Ising model on the fcc lattice of corners and face centres, with J₁, J₁′, J₂, J₂′, J₂″ and J₃′

The infinite fcc lattice of corners and face centres consists of the integer points (x, y, z) with no odd coordinate (type A) or two (type B), with metric R² = x² + y² + z². Each site has a spin σ = ±1, and H = Σ J σᵢσⱼ, counting each pair once, with couplings labelled by symmetry class.

class | R² | example | pairs per site
1 | 2 | (0,0,0) to (1,1,0), A–B | 3
1′ | 2 | (1,1,0) to (1,0,1), B–B | 3
2 | 4 | (−1,1,0) to (1,1,0), B–B, ends share 2 class-1 neighbours | 3/2
2′ | 4 | (0,0,0) to (2,0,0), A–A | 3/4
2″ | 4 | (0,1,1) to (2,1,1), B–B, ends share no class-1 neighbours | 3/4
3′ | 6 | (1,1,0) to (−1,0,1), B–B | 6

Bound the ground-state energy per site, E₀, for (J₁, J₁′, J₂, J₂′, J₂″, J₃′) = (6, 1, 1, 2, 3, 1), (5, −1, 3, 2, 1, 1), (5, 2, 3, 1, 2, 1) and (−6, 3, −1, 3, 2, 1).

With spatial averages C = ⟨σᵢσⱼ⟩, the energy per site is E = 3J₁C₁ + 3J₁′C₁′ + (3/2)J₂C₂ + (3/4)J₂′C₂′ + (3/4)J₂″C₂″ + 6J₃′C₃′. An inequality that holds in every state of a small cluster can be averaged over all the cluster's symmetry images. That makes it a linear constraint on these moments in any configuration, periodic or not. Below, a, b, c, … are the values on a cluster's sites, in order, and brackets give the classes of their pairs. Each step adds a constraint that the last optimum violates, and minimizes E again. The steps were picked from a wider search, with the final certificate known.

For (6, 1, 1, 2, 3, 1), E = 18C₁ + 3C₁′ + (3/2)C₂ + (3/2)C₂′ + (9/4)C₂″ + 6C₃′. Term by term, E ≥ −129/4 at the moments (C₁, C₁′, C₂, C₂′, C₂″, C₃′) = (−1, −1, −1, −1, −1, −1).
On the triangle a (0,0,0), b (1,1,0), c (−1,0,1) [ab, ac in class 1; bc in 3′], ⟨(a+b+c)²⟩ = 3 + 4C₁ + 2C₃′ ≥ 1, as the sum is odd, so L₁ = 1 + 2C₁ + C₃′ ≥ 0. It was −2 at the last optimum; now linear programming gives E ≥ −81/4 at (−1, −1, −1, −1, −1, 1).
On the equilateral triangle a (0,0,0), b (1,1,0), c (1,0,1) [ab, ac in 1; bc in 1′], (a+b+c)² ≥ 1 gives L₂ = 1 + 2C₁ + C₁′ ≥ 0. It was −2; now E ≥ −57/4 at (−1, 1, −1, −1, −1, 1).
On (1,1,0), (0,1,1), (2,1,1) [ab, ac in 1′; bc in 2″], (b+c−a)² ≥ 1 gives L₃ = 1 − 2C₁′ + C₂″ ≥ 0. It was −2, but (−1/2, 0, −1, −1, −1, 0) still reaches −57/4.
On (0,0,0), (2,0,0), (1,1,0) [ac, bc in 1; ab in 2′], (a+b+c)² ≥ 1 gives L₄ = 1 + 2C₁ + C₂′ ≥ 0. It was −1, but (0, −1, −1, −1, −1, −1) still reaches −57/4.
On (−1,1,0), (1,0,1), (1,2,1) [bc in 2″; ab, ac in 3′], (a+b+c)² ≥ 1 gives L₅ = 1 + C₂″ + 2C₃′ ≥ 0. It was −2; now E ≥ −51/4 at (−1/2, 0, −1, 0, −1, 0).
On (0,0,0), (−1,1,0), (1,1,0) [ab, ac in 1; bc in 2], (a+b+c)² ≥ 1 gives L₆ = 1 + 2C₁ + C₂ ≥ 0. It was −1; now E ≥ −45/4 at (−1/2, 0, 0, 0, −1, 0).
On a (1,−1,0), b (0,0,0), c (2,0,0), d (1,1,0), e (1,0,1) [ab, ac, bd, be, cd, ce in 1; ae, de in 1′; ad in 2; bc in 2′], ⟨(a+b+c+d+e)²⟩ = 5 + 12C₁ + 4C₁′ + 2C₂ + 2C₂′ ≥ 1, so L₇ = 2 + 6C₁ + 2C₁′ + C₂ + C₂′ ≥ 0. It was −1; now E ≥ −39/4 at (−1/2, 0, 0, 1, −1, 0).
The certificate is E + 39/4 = (9/2)L₁ + (3/4)L₅ + (3/2)L₇ + (3/2)(1 + C₂″), in which no term is negative. From above, a search of periodic cells suggests σ = −1 only at (0,0,0), (2,0,0), (2,2,0), (0,1,1), (1,2,1), (3,2,1), (0,3,1), (2,0,2), (1,1,2), (3,1,2), (1,3,2), (3,3,2), (0,1,3), (1,2,3), (3,2,3), (0,3,3), with periods (4,0,0), (0,4,0), (0,0,4) (32-site cell). Per cell 72 of 96, 48 of 96, 0 of 48, 12 of 24, 24 of 24 and 96 of 192 pairs are antiparallel, and the moments are (−1/2, 0, 1, 0, −1, 0), so E₀ = −39/4.
Relative to the ordering energy (a uniformly random configuration’s energy minus this one’s), 39/4, the gap went 231%, 108%, 46%, 46%, 46%, 31%, 15%, 0, and dropping one constraint reopens it to 62% (L₁), 15% (L₅) or 15% (L₇). The simpler choice of σ = −1 only at (0,0,0), (1,1,0), (0,1,1), (1,2,1), (0,0,2), (1,3,2), (1,2,3), (0,3,3), with periods (2,0,2), (2,0,−2), (0,4,0) (16-site cell) has moments (−1/3, 0, −1/3, 1/3, −1, 0), so the certificate's nonzero term is L₁ = 1/3, and it lies (9/2)·(1/3) = 3/2 above the lower bound.

For (5, −1, 3, 2, 1, 1), E = 15C₁ − 3C₁′ + (9/2)C₂ + (3/2)C₂′ + (3/4)C₂″ + 6C₃′. With L₁ to L₇, E ≥ −57/4 at (0, 1, −1, −1, 1, −1).
On (1,−1,0), (1,1,0), (1,0,1) [ac, bc in 1′; ab in 2], (a+b−c)² ≥ 1 gives L₈ = 1 − 2C₁′ + C₂ ≥ 0. It was −2; now E ≥ −45/4 at (0, 0, −1, −1, 1, −1).
On (0,1,−1), (−1,−1,0), (1,0,1) [all pairs in class 3′], (a+b+c)² ≥ 1 gives L₉ = 1 + 3C₃′ ≥ 0. It was −2; now E ≥ −41/4 at (−1/3, 1/3, −1/3, −1/3, −1/3, −1/3).
On a (1,0,−1), b (−1,−1,0), c (0,0,0), d (−1,1,0), e (1,0,1) [ac, bc, cd, ce in 1; ae, bd in 2; ab, ad, be, de in 3′], ⟨(a+b+c+d+e)²⟩ = 5 + 8C₁ + 4C₂ + 8C₃′ ≥ 1, so L₁₀ = 1 + 2C₁ + C₂ + 2C₃′ ≥ 0. It was −2/3; now E ≥ −9 at (−1/2, 1/2, 0, 0, 0, 0).
The certificate is E + 9 = (9/4)L₁ + (3/4)L₃ + (3/2)L₄ + (15/8)L₆ + (3/4)L₈ + (15/8)L₁₀. Take σ = −1 only at (0,0,0), (1,1,0), (1,3,0), (1,2,1), (0,3,1), (1,4,1), (0,5,1), (0,0,2), with periods (2,0,2), (0,2,2), (2,2,−4) (16-site cell). Per cell 36 of 48, 12 of 48, 12 of 24, 6 of 12, 6 of 12 and 48 of 96 pairs are antiparallel, which matches the optimum, so E₀ = −9.
Relative to the ordering energy, 9, the gap went 58%, 25%, 14%, 0, and dropping one constraint reopens it to 25% (L₁), 8.3% (L₃), 5.0% (L₄), 8.3% (L₈) or 14% (L₁₀). Dropping just L₆ costs nothing. For general couplings the multipliers are (6J₁ − 6J₁′ − 6J₂ − 3J₂′ − 3J₂″)/4 on L₁, 3J₂″/4 on L₃, 3J₂′/4 on L₄, (6J₁ + 6J₁′ + 6J₂ − 3J₂′ + 3J₂″ − 24J₃′)/8 on L₆, (−6J₁′ − 3J₂″)/4 on L₈ and (6J₁′ + 6J₂ + 3J₂′ + 3J₂″ + 24J₃′ − 6J₁)/8 on L₁₀. Varying J₂″ alone, the proof holds for 0 ≤ J₂″ ≤ 2.

For (5, 2, 3, 1, 2, 1), E = 15C₁ + 6C₁′ + (9/2)C₂ + (3/4)C₂′ + (3/2)C₂″ + 6C₃′. With L₁ to L₁₀, E ≥ −45/4 at (0, −1, −1, 1, −1, 0).
On a (0,1,−1), b (2,1,−1), c (1,1,0), d (1,0,1), e (1,2,1) [ac, bc, cd, ce in 1′; ab, de in 2″; ad, ae, bd, be in 3′], ⟨(a+b+c+d+e)²⟩ = 5 + 8C₁′ + 4C₂″ + 8C₃′ ≥ 1, so L₁₁ = 1 + 2C₁′ + C₂″ + 2C₃′ ≥ 0. It was −2; now E ≥ −33/4 at (−1/2, 0, 0, 1, −1, 0).
On the rectangle a (2,0,0), b (0,0,0), c (0,1,1), d (2,1,1) [bc, da in 1; ab in 2′; cd in 2″], one of a = b, b ≠ c, c ≠ d, d ≠ a must fail. Their failure rates obey (1 − C₂′)/2 + 2(1 + C₁)/2 + (1 + C₂″)/2 ≥ 1, or L₁₂ = 2 + 2C₁ − C₂′ + C₂″ ≥ 0. It was −1, but (−1/3, −1/3, −1/3, 1, −1/3, 0) still reaches −33/4.
On a (1,0,−1), b (1,−1,0), c (0,0,0), d (1,1,0), e (1,0,1) [ac, bc, cd, ce in 1; ab, ad, be, de in 1′; ae, bd in 2], ⟨(a+b+c+d+e)²⟩ = 5 + 8C₁ + 8C₁′ + 4C₂ ≥ 1, so L₁₃ = 1 + 2C₁ + 2C₁′ + C₂ ≥ 0. It was −2/3; now E ≥ −31/4 at (−1/3, 0, −1/3, 1/3, −1, 0).
The certificate is E + 31/4 = (5/4)L₇ + (9/4)L₁₀ + (3/4)L₁₁ + (1/2)L₁₂ + L₁₃ + (1/4)(1 + C₂″). Take σ = −1 only at (0,0,0), (1,1,0), (0,1,1), (1,2,1), (0,0,2), (1,3,2), (1,2,3), (0,3,3), with periods (2,0,2), (2,0,−2), (0,4,0) (16-site cell). Per cell 32 of 48, 24 of 48, 16 of 24, 4 of 12, 12 of 12 and 48 of 96 pairs are antiparallel, which matches the optimum, so E₀ = −31/4.
Relative to the ordering energy, 31/4, the gap went 45%, 6.5%, 6.5%, 0, and dropping one constraint reopens it to 16% (L₇), 13% (L₁₀), 2.6% (L₁₁), 6.5% (L₁₂) or 6.5% (L₁₃). For general couplings the multipliers are (2J₁ − 2J₂ + J₂′)/4 on L₇, (3J₂ + 6J₃′ − 3J₁′)/4 on L₁₀, (3J₁′ − 3J₂ + 6J₃′)/4 on L₁₁, (J₁ − J₂ − J₂′)/2 on L₁₂, (3J₁′ + 5J₂ − 2J₁ − J₂′ − 6J₃′)/4 on L₁₃ and (5J₂ + 2J₂′ + 3J₂″ − 2J₁ − 3J₁′ − 6J₃′)/4 on (1 + C₂″). Varying J₂′ alone, the proof holds for 1/2 ≤ J₂′ ≤ 2. Above 2 the structure is beaten by σ = −1 only at (0,0,0), (1,1,0), (1,0,1), (0,1,1), with periods (2,2,0), (2,0,2), (0,2,2) (8-site cell), with moments (0, 0, −1, −1, −1, 0).

For (−6, 3, −1, 3, 2, 1), E = −18C₁ + 9C₁′ − (3/2)C₂ + (9/4)C₂′ + (3/2)C₂″ + 6C₃′. With L₁ to L₁₃, E ≥ −117/4 at (1, −1, 1, −1, 1, 0).
On the sites of L₂, (b+c−a)² ≥ 1 gives L₁₄ = 1 − 2C₁ + C₁′ ≥ 0. It was −2; now E ≥ −61/4 at (2/3, 1/3, 1, −1, −1/3, −1/3).
On the sites of L₁, (b+c−a)² ≥ 1 gives L₁₅ = 1 − 2C₁ + C₃′ ≥ 0. It was −2/3; now E ≥ −57/4 at (1/2, 0, 1, −1, −1, 0).
On the sites of L₄, (a+b−c)² ≥ 1 gives L₁₆ = 1 − 2C₁ + C₂′ ≥ 0. It was −1; now E ≥ −51/4 at (1/3, −1/3, 1, −1/3, 1/3, −1/3).
On a (0,0,0), b (2,0,0), c (1,1,0), d (1,0,1), e (0,1,1), f (2,1,1), g (1,2,1) [ac, ad, ae, bc, bd, bf in 1; cd, ce, cf, cg, de, df, eg, fg in 1′; ab in 2′; dg, ef in 2″; af, ag, be, bg in a further class 3, with R² = 6], ⟨(c+2d+e+f−a−2b−g)²⟩ = 13 − 24C₁ + 10C₁′ + 4C₂′ − 2C₂″ ≥ 1, so L₁₇ = 6 − 12C₁ + 5C₁′ + 2C₂′ − C₂″ ≥ 0. It was −2/3; now E ≥ −249/20 at (2/5, −1/5, 1, −1/5, −1/5, −1/5).
On (0,0,0), (2,0,0), (1,2,1) [ab in 2′; ac, bc in 3], (a+b+c)² ≥ 1 gives 1 + C₂′ + 2C₃ ≥ 0. On a (0,−1,−1), b (0,0,0), c (2,0,0), d (1,1,0), e (1,0,1) [ab, bd, be, cd, ce in 1; de in 1′; bc in 2′; ac in 3; ad, ae in 3′], ⟨(a−b−c+d+e)²⟩ = 5 − 10C₁ + 2C₁′ + 2C₂′ + 4C₃′ − 2C₃ ≥ 1, so 2 − 5C₁ + C₁′ + C₂′ + 2C₃′ − C₃ ≥ 0. Adding these two with weights 1 and 2 cancels C₃ and leaves L₁₈ = 5 − 10C₁ + 2C₁′ + 3C₂′ + 4C₃′ ≥ 0. It was −4/5; now E ≥ −12 at (1/2, 0, 1, 0, −1, 0).
The certificate is E + 12 = (3/2)L₁₁ + (39/8)L₁₄ + (3/4)L₁₅ + (9/16)L₁₆ + (9/16)L₁₈ + (3/2)(1 − C₂). Take σ = −1 only at (0,0,0), (2,0,0), (1,1,0), (3,1,0), (0,2,0), (1,3,0), (3,3,0), (1,0,1), (3,0,1), (0,1,1), (0,3,1), (0,0,2), (1,0,3), (3,0,3), (0,1,3), (0,3,3), with periods (4,0,0), (0,4,0), (0,0,4) (32-site cell). Per cell 24 of 96, 48 of 96, 0 of 48, 12 of 24, 24 of 24 and 96 of 192 pairs are antiparallel, which matches the optimum, so E₀ = −12.
Relative to the ordering energy, 12, the gap went 144%, 27%, 19%, 6.3%, 3.8%, 0, and dropping one constraint reopens it to 19% (L₁₁), 9.0% (L₁₄) or 3.8% (L₁₈). Dropping just L₁₅ or L₁₆ costs nothing. As C₃′ = −(1/2)L₁₄ − (3/4)L₁₆ + (1/4)L₁₈, any configuration within ε of E₀ has −(4/3)ε ≤ C₃′ ≤ (4/9)ε.

The searches whose results were kept took 0.1 s, with candidate clusters and inequalities already listed.